Be³⁺ in a harmonic well, m = 2, odd in z: finding a lower bound with a short, complete proof

An electron moves at distance r from a charge 4 fixed at the origin, and at distance ρ from the z axis. A harmonic trap centred on the origin has frequency 3 along z and 0 across. E is the lowest level with angular momentum 2 about the z axis that is odd in z. In atomic units
  H = −∇²/2 + V, with V = 9z²/2 − 4/r.
A large variational calculation gives E ≈ 3.43948 (computed), and the continuum for this symmetry starts at 4.5. The task is to prove a lower bound without a basis set, and to find an upper bound.

The configurations are 0 ≤ ρ ≤ r, and V = −4/r + 9r²/2 − 9ρ²/2. The lowest state is unique and has no nodes beyond those that its symmetry forces, so it is χ times a function of r and ρ, where χ = (x + iy)²z. As ∇²χ = 0, ∇²(χf) = χΔf, where Δf = ∇²f + 2∇χ·∇f/χ. Then
  |∇r|² = 1, |∇ρ|² = 1, ∇r·∇ρ = ρ/r, Δr = 8/r, Δρ = 5/ρ.

The local energy of φ = χ exp(−S) is
  W = Hφ/φ = V + ΔS/2 − |∇S|²/2.
For any state ψ of this form, integration by parts gives ⟨ψ|H − W|ψ⟩ = ∫|∇ψ − ψ∇φ/φ|²/2 ≥ 0, so E ≥ inf W (Barta's inequality). Here S must be finite inside the region. It may have cusps, but no kink across a surface, which would add a delta function to W. To be checked by hand, the proof must be short, so allow at most 20 terms in the numerator of W minus a constant, as one fraction in r and ρ. Limits are for ε → 0⁺. Proved bounds are rounded outwards, the window comes from the printed bounds, and its percentage is rounded up.

A beam search adds simple terms to S one at a time, within that limit, with constants sized from the variational calculation. At each step it keeps up to three forms of S, judged by their gap to the computed E and the length of the numerator, and in all it tries about 120. The steps below retrace the winning form, and show in hindsight that all but the last fall short of the final bound. Each new term is compared with others that are picked afterwards, from those that do clearly worse, or from the best few of those that are too long for the search.

Start with S = αr, for which
  W = 4(α − 1)/r − α²/2 + 9r²/2 − 9ρ²/2.
A search over simple configurations finds one that bounds inf W from above.
  At r = 1/ε, ρ = 1/ε (far away, perpendicular to the axis), W tends to W₁ = −α²/2.
So inf W ≤ W₁ = −α²/2. Whatever the coefficients, that is at most 0.

Some candidates for a term βf, with all the coefficients optimized (computed):
  f | terms in the numerator | best β | inf W
  ρ²/(5 + r) | 16 | −5.8 | 0.0
  ln(1 + r² − ρ²) | 16 | 1.5 | 2.6
  r²ρ²/(10 + r²) | 22 | no gain (meaning under about 1% of what is left to gain)
  r² − ρ² | 6 | 1.1 | 2.7
  ρ⁶/r⁵ | 9 | −0.67 | −0.4
Another candidate within the limit, r(r² − ρ²)/(1 + r), does better at this step. But the winning form has f = r² − ρ², for which Δf = 6, so that S = αr + β(r² − ρ²) and
  W = 4(α − 1)/r + 3β + 9r²/2 − (4β² + 9)ρ²/2 − (α + 2βr)²/2 + 2βρ²(α + 2βr)/r.
A search over simple configurations finds a few that bound inf W from above.
  At r = 1/ε, ρ = 1/ε (far away, perpendicular to the axis), W tends to W₁ = 3β − α²/2.
  At r = 1, ρ = 0.5 (at 30° to the axis), W is W₂ = −α²/2 − 3αβ/2 − 3β²/2 + 4α + 3β − 5/8.
So inf W ≤ W₁/2 + W₂/2 = −α²/2 − 3αβ/4 − 3β²/4 + 2α + 3β − 5/16 = 231/80 − (4α + 3β − 8)²/32 − 3(5β − 8)²/160. Whatever the coefficients, that is at most 2.89.

Some candidates for a term γf, with all the coefficients optimized (computed):
  f | terms in the numerator | best γ | inf W
  (r² − ρ²)²/(1 + r)³ | 36 | −2.2 | 3.12
  (r² − ρ²)/(2 + r) | 17 | −1.3 | 3.23
  ln(5 + ρ) | 17 | 4.6 | 3.34
  rρ²/(5 + r) | 17 | no gain
  ρ | 8 | 0.91 | 3.39
  ρ³/r | 13 | no gain
  (r² − ρ²)/(5 + r)² | 22 | −14 | 3.23
The winning form has f = ρ, for which Δf = 5/ρ, so that S = αr + β(r² − ρ²) + γρ.
The optimum has α ≈ 0.434, β ≈ 1.43 and γ ≈ 0.913. To leave room to round the coefficients, aim for E ≥ 3.385. No short proof of that is found, nor of E ≥ 3.37, so settle for E ≥ 3.35. The best bound proved along the way is E ≥ 3.385, with S = 13r/30 + 43(r² − ρ²)/30 + 11ρ/12, but its proof is not short enough to check by hand.

Round the coefficients to fractions one at a time, optimizing the rest again. Repeat with larger denominators, and keep the shortest proof found. With S = r/2 + 17(r² − ρ²)/12 + 5ρ/6,
  ∂S/∂r = 1/2 + 17r/6
  ∂S/∂ρ = 5/6 − 17ρ/6
  ΔS = 4/r + 25/(6ρ) + 17/2
Multiply W − 3.35 by D = 360rρ, which is positive, one part at a time:
  D(V − 3.35) = −1440ρ − 1206rρ + 1620r³ρ − 1620rρ³
  DΔS/2 = 750r + 720ρ + 1530rρ
  D|∇S|²/2 = 5rρ(3 + 17r)² − 10ρ²(17ρ − 5)(3 + 17r) + 5rρ(17ρ − 5)²
    = 170rρ + 150ρ² + 510r²ρ − 510ρ³ + 1445r³ρ − 1445rρ³
  N = D(W − 3.35) = 750r − 720ρ + 154rρ − 150ρ² − 510r²ρ + 510ρ³ + 175r³ρ − 175rρ³
Put ρ = r − rv, with r ≥ 0 and 0 ≤ v ≤ 1. Then
  N = rN₁
  N₁ = 30 + 4r + 720v + 146rv − 1020r²v − 150rv² + 350r³v + 1530r²v² − 525r³v² − 510r²v³ + 175r³v³
    = 3v(1 − v)²(2 − r)²(56 + 99r)/2 + 5v(1 − v)(2 − r)²(38 + 35r) + 2(1 − 6v)²(1 − v)(15 + 2r) + 114rv³(1 − v) + v(1 − v)²(8 + 228rv + 53r³)/2 + 10v + 740v³
In the final forms, every term is a product of squares and of factors that are nonnegative in the allowed ranges, so W ≥ 3.35 everywhere, and E ≥ 3.35.

For an upper bound, try ψ = χP exp(−S), with S = αr and P a polynomial. With the parameters optimized (computed), a constant polynomial gives 5.2126. Add up to three more terms, one at a time, for as long as each closes at least 5% of the gap to the computed E and leaves the working short.
For the first of them, eight candidates are tried. The best, and a few of those that do clearly worse, would give:
  ρ⁴: 3.9880
  r: 4.9978
  r⁴: 4.9423
  ρ²: 4.2759
Keep ρ⁴.
The other seven are tried for the next term, and are listed in the same way:
  r³: 3.9878
  rρ²: 3.9870
  r: 3.9598
  r² − ρ²: 3.9659
Keep r.
The other six are tried for the next term, and are listed in the same way:
  rρ²: 3.8929
  r² − ρ²: 3.9595
  ρ²: 3.9372
  r³: 3.9032
  r⁴: 3.8623
Keep r⁴.

Take S = 13r/3 and P = 2 − 5ρ⁴ − 6r + r⁴. By the variational principle E ≤ ⟨WP² + |∇P|²/2⟩/⟨P²⟩, where ⟨X⟩ is the mean of X with weight |χ|² exp(−2S). Here
  W = V + ΔS/2 − |∇S|²/2 = 40/(3r) − 169/18 + 9r²/2 − 9ρ²/2
  P² = 4 − 24r + 36r² + 4r⁴ − 20ρ⁴ − 12r⁵ + 60rρ⁴ + r⁸ − 10r⁴ρ⁴ + 25ρ⁸
  |∇P|²/2 = 18 − 24r³ + 120ρ⁴/r + 8r⁶ − 80r²ρ⁴ + 200ρ⁶
Averaged over directions with weight |χ|², ρ² → 2r²/3, ρ⁴ → 16r⁴/33, ρ⁶ → 160r⁶/429, ρ⁸ → 128r⁸/429 and ρ¹⁰ → 1792r¹⁰/7293. The radial integral has the weight r⁸, with r from 0 to ∞. Every integrand is then a polynomial times an exponential, and ∫rⁿ exp(−kr) = n!/kⁿ⁺¹.
With the exact means, ⟨P²⟩ ≈ 123.068 and ⟨WP² + |∇P|²/2⟩ ≈ 475.605, which proves E ≤ 3.8646.

Together, 3.35 ≤ E ≤ 3.8646, a window of 0.5146. The continuum for this symmetry starts at 4.5, so the state is bound, and the window is at most 81% of its binding energy.